The best order of 6 unequal ions on a ring

6 classical particles move on a circle of radius 1: 2 of kind A (charge q = 2), 2 of kind B (charge q = 3), 1 of kind C (charge q = 4) and 1 of kind D (charge q = 6). A pair at chord distance r adds qq′/r. Find the order in the ground state, and enclose its energy E₀.

Bounds, including the cost of other orders, are rounded outwards (lower ones down, upper ones up), and the closest rival's energy down and its slack up. Percentages come from the printed bounds.

Clusters first. Each pair is best off diametrically opposite, which gives AA 1 × 2, AB 4 × 3, AC 2 × 4, AD 2 × 6, BB 1 × 4.5, BC 2 × 6, BD 2 × 9, CD 1 × 12. So E₀ ≥ 80.5. The sum of a triple's three such pair energies has the minimum (certified as below) AAB 9.206 (×2), AAC 11.437 (×1), AAD 15.816 (×1), ABB 12.079 (×2), ABC 14.893 (×4), ABD 20.409 (×4), ACD 24.912 (×2), BBC 19.019 (×1), BBD 25.733 (×1), BCD 30.938 (×2). Each pair lies in 4 triples, and dividing the total by 4 gives E₀ ≥ 91.87. The 15 clusters of 4, divided by 6, give 100.84. The 6 clusters of 5, divided by 4, give 108.36.

In a fixed cyclic order a pair's angle θ stays between 0 and 2π, and with r = 2 sin(θ/2) its energy has a second derivative of at least (1/8)qq′. Under shifts δ with Σqδ = 0, the pairs' Taylor terms ½ × (1/8)qq′(δ − δ′)² add up to (5/4)Σqδ², as Σq = 20. So trial angles with net torques G (per radian) bound their whole order by E ≥ E_trial − Σ (1/5)G²/q. Take ABBCAD at 0, 50.5, 107.5, 170.7, 227.5, 294 degrees. For each later particle, a row gives the distance, the pair energy and the torque on that particle, each calculated from the angles.
A₁ | 0.8531, 7.032864, 7.4559 | 1.6129, 3.720032, 1.3638 | 1.9934, 4.013209, 0.1632 | 1.8306, 2.185049, −0.4807 | 1.0893, 11.016471, −8.4819
B₂ | 0.9543, 9.430823, 8.6847 | 1.7338, 6.921239, 1.9899 | 1.9993, 3.001028, 0.0393 | 1.7007, 10.58385, −3.2747
B₃ | 1.048, 11.45069, 9.3064 | 1.7321, 3.464102, 1 | 1.9968, 9.014498, −0.2559
C₄ | 0.9512, 8.410001, 7.777 | 1.7601, 13.635383, 3.6786
A₅ | 1.0966, 10.94305, 8.3455
particle | G | slack
A₁ | −0.0203 | 4.1×10⁻⁵
B₂ | 0.0167 | 1.9×10⁻⁵
B₃ | −0.002 | 2.7×10⁻⁷
C₄ | 0.0039 | 7.6×10⁻⁷
A₅ | −0.0099 | 9.8×10⁻⁶
D₆ | 0.0116 | 4.5×10⁻⁶
The rows' pair energies sum to 27.967625 + 29.93694 + 23.92929 + 22.045384 + 10.94305. The minimum for ABBCAD is therefore in [114.822213, 114.822289].

trial for ABBCAD | lower | upper | gap/E₀
equal spacing | 111.3 | 115.5 | 3.7%
equilibrium rounded to 5° | 114.10 | 114.92 | 0.71%
equilibrium rounded to 1° | 114.811 | 114.825 | 0.012%
equilibrium rounded to 0.1° | 114.822213 | 114.822289 | 6.6×10⁻⁵%
Measured from the final upper bound, the cluster bounds leave 30%, 20%, 12% and 5.6%.

The closest rival, ABCBAD, taken at 0, 50.8, 114, 177.2, 227.9, 294, has the torques 0.0179, −0.0026, −0.0038, −0.0289, 0.045, −0.0275, so it can't go below its energy less its slack, 114.82750 − 0.00032 = 114.82718. Certifying all 16 orders (up to rotation and reflection) at their equilibria, in interval arithmetic, took 0.03 s.
rank | order | spacings, each to the nearest degree | E, at least
1 | ABBCAD | 51, 57, 63, 57, 67, 66 | 114.822281
2 | ABCBAD | 51, 63, 63, 51, 66, 66 | 114.82747
3 | ABCABD | 51, 63, 56, 50, 74, 66 | 114.8763
4 | ABBDAC | 50, 57, 74, 67, 57, 55 | 114.8812
5 | ABCADB | 50, 63, 57, 67, 74, 50 | 114.8977
6 | AACBBD | 44, 55, 63, 58, 74, 66 | 114.9021
7 | ABACBD | 50, 50, 55, 64, 75, 66 | 114.9061
8 | ABDBAC | 50, 74, 74, 50, 55, 55 | 114.929
9 | AABCBD | 43, 49, 63, 64, 75, 65 | 114.949
10 | ABBACD | 50, 56, 50, 56, 81, 66 | 114.974
11 | AABDBC | 43, 50, 74, 75, 64, 55 | 115.014
12 | ABABCD | 50, 49, 50, 63, 81, 66 | 115.015
13 | AABBCD | 43, 49, 57, 64, 81, 66 | 115.032
14 | ABABDC | 50, 49, 50, 74, 81, 56 | 115.060
15 | AABBDC | 43, 49, 57, 74, 81, 55 | 115.098
16 | AABCDB | 42, 49, 63, 82, 74, 50 | 115.131
The first equilibrium's energy is at most 114.822282. So 114.822281 ≤ E₀ ≤ 114.822282, and the ground state is ABBCAD. Any inequivalent order costs at least 0.0051 more, about 0.0044% of E₀.